Building a superpotential for a Navarro–Frenk–White halo, one function at a time

In the continuum in three dimensions, H = −½∇² + V(r) (ħ = 1, unit mass), with V(r) = −10 ln(1 + r)/r. Bound the lowest level E with ℓ = 0 and with ℓ = 1 by factorizing H. Errors are relative to the binding energy.

Bounds are rounded outwards (lower ones down, upper ones up). Errors come from the printed numbers, unless stated otherwise.

For ℓ = 0 and any φ(r), let A = d/dr − 1/r + φ. On reduced radial functions H = ½A†A + L, where L = V + ½(φ′ + 2φ/r − φ²), so E ≥ inf L (Barta), as A†A ≥ 0. If the solution of Au = 0 has a finite norm and energy, it gives the upper bound ⟨L⟩. Maximizing inf L is a convex problem. Of 27 candidate terms, each step adds the one that does best and can be rounded and proved in interval arithmetic, with near ties going to the shorter formula. A few of the others, picked by rank, are compared with it, using unrounded and uncertified optima. The tables give each step's bounds, L at a few radii, and the time to round and prove the lower bound. Errors are measured from the middle of the node count's interval.

1. Alone, r e^(−0.5r) leaves an error of 3.3%. Using r/√(0.25 + r²) instead would make it 1.2 times as large, and using a constant instead would make it 2.3 times as large. With φ = 2.46r e^(−0.5r), L = −10 ln(1 + r)/r + 3.69e^(−0.5r) − 0.615r e^(−0.5r) − 3.0258r²e^(−r) ≥ −6.33, tightest at r ≈ 0 and 1.5.
2. Adding r e^(−0.25r²) removes 83% of the error. That gain would be 96% as large with r e^(−5r), 91% with 1/(0.5 + r) and 88% with r/√(0.04 + r²). With φ = 3.57r e^(−0.5r) − 1.01r e^(−0.25r²), L = −10 ln(1 + r)/r + 5.355e^(−0.5r) − 0.8925r e^(−0.5r) − 6.37245r²e^(−r) − 1.515e^(−0.25r²) + 0.2525r²e^(−0.25r²) + 3.6057r²e^(−0.25r(2 + r)) − 0.51005r²e^(−0.5r²) ≥ −6.16, tightest at r ≈ 0, 1.1 and 2.5.
3. Adding r e^(−25r²) removes 12% of the error. That gain would be 90% as large with e^(−5r), 58% with a constant and 33% with r/√(0.04 + r²). With φ = 3.1r e^(−0.5r) − 0.7r e^(−0.25r²) + 0.2r e^(−25r²), φ′ = 1.55(2 − r)e^(−0.5r) + 0.35(r² − 2)e^(−0.25r²) + (0.2 − 10r²)e^(−25r²) and L ≥ −6.156, tightest at r ≈ 0.26 and 0.98.
4. Adding r e^(−0.04r²) removes 63% of the error. That gain would be 99.5% as large with r/(25 + r²). With φ = 3.14r e^(−0.5r) − 0.82r e^(−0.25r²) + 0.17r e^(−25r²) + 0.096r e^(−0.04r²), φ′ = 1.57(2 − r)e^(−0.5r) + 0.41(r² − 2)e^(−0.25r²) + (0.17 − 8.5r²)e^(−25r²) + 0.00384(25 − 2r²)e^(−0.04r²) and L ≥ −6.137, tightest at r ≈ 0.25, 1.0 and 2.3.
5. Adding r e^(−5r) removes 83% of the error. That gain would be 93% as large with r/√(0.04 + r²). With φ = 2.77r e^(−0.5r) − 0.63r e^(−0.25r²) − 0.05r e^(−25r²) + 0.167r e^(−0.04r²) + 0.38r e^(−5r), φ′ = 1.385(2 − r)e^(−0.5r) + 0.315(r² − 2)e^(−0.25r²) + (2.5r² − 0.05)e^(−25r²) + 0.00668(25 − 2r²)e^(−0.04r²) + 0.38(1 − 5r)e^(−5r) and L ≥ −6.1276, tightest at r ≈ 0.14, 0.45, 1.0 and 2.0.

A validated node count gives −6.12566 < E < −6.12565.
step | lower | error | upper | error | L(0.2) | L(0.53) | L(0.96) | L(1.5) | L(3) | time
1 | −6.33 | 3.3% | u ∉ L² | – | −5.99 | −5.94 | −6.16 | −6.32 | −5.57 | 9 ms
2 | −6.16 | 0.56% | u ∉ L² | – | −6.022 | −6.078 | −6.157 | −6.139 | −6.087 | 30 ms
3 | −6.156 | 0.50% | u ∉ L² | – | −6.140 | −6.124 | −6.154 | −6.112 | −5.765 | 50 ms
4 | −6.137 | 0.19% | u ∉ L² | – | −6.127 | −6.107 | −6.136 | −6.125 | −6.042 | 80 ms
5 | −6.1276 | 0.032% | u ∉ L² | – | −6.1250 | −6.1269 | −6.1274 | −6.1254 | −5.984 | 0.1 s

Refitting without one term multiplies the final unrounded error by 42 (r e^(−0.5r)), 14 (r e^(−0.25r²)), 1.3 (r e^(−25r²)), 13 (r e^(−0.04r²)) and 5.9 (r e^(−5r)).

For ℓ = 1, L = V + ½(φ′ + 4φ/r − φ²).

1. Alone, r e^(−0.5r) leaves an error of 2.5%. Using r/√(1 + r²) instead would make it 1.4 times as large, and using a constant instead would make it 1.9 times as large. With φ = 1.96r e^(−0.5r), L = −10 ln(1 + r)/r + 4.9e^(−0.5r) − 0.49r e^(−0.5r) − 1.9208r²e^(−r) ≥ −5.12, tightest at r ≈ 1.7.
2. Adding r e^(−0.25r²) removes 81% of the error. That gain would be 7.2% as large with r/√(25 + r²). With φ = 3r e^(−0.5r) − 0.85r e^(−0.25r²), L = −10 ln(1 + r)/r + 7.5e^(−0.5r) − 0.75r e^(−0.5r) − 4.5r²e^(−r) − 2.125e^(−0.25r²) + 0.2125r²e^(−0.25r²) + 2.55r²e^(−0.25r(2 + r)) − 0.36125r²e^(−0.5r²) ≥ −5.019, tightest at r ≈ 1.3 and 2.5.
3. Adding r/(1 + r²) removes 47% of the error. That gain would be 96% as large with r e^(−r²). With φ = 2.98r e^(−0.5r) − 0.71r e^(−0.25r²) − 0.27r/(1 + r²), φ′ = 1.49(2 − r)e^(−0.5r) + 0.355(r² − 2)e^(−0.25r²) + 0.27(1 + r)(r − 1)/(1 + r²)² and L ≥ −5.008, tightest at r ≈ 1.2 and 2.3.

A validated node count gives −4.9955 < E < −4.9954.
step | lower | error | upper | error | L(0.4) | L(1) | L(1.6) | L(2.3) | L(4) | time
1 | −5.12 | 2.5% | u ∉ L² | – | −4.77 | −4.96 | −5.12 | −5.02 | −4.19 | 10 ms
2 | −5.019 | 0.47% | u ∉ L² | – | −4.741 | −4.997 | −5.011 | −5.013 | −4.611 | 20 ms
3 | −5.008 | 0.25% | u ∉ L² | – | −4.970 | −5.005 | −5.003 | −5.007 | −4.545 | 60 ms

At step 2 the dual optimum (uncertified), the lowest-energy distribution that these terms can't rule out, puts probabilities 0.736 and 0.264 at r ≈ 1.30 and 2.52. Its ⟨r⟩ ≈ 1.62 and ⟨V⟩ ≈ −6.03 compare with the true 1.66 and −6.03.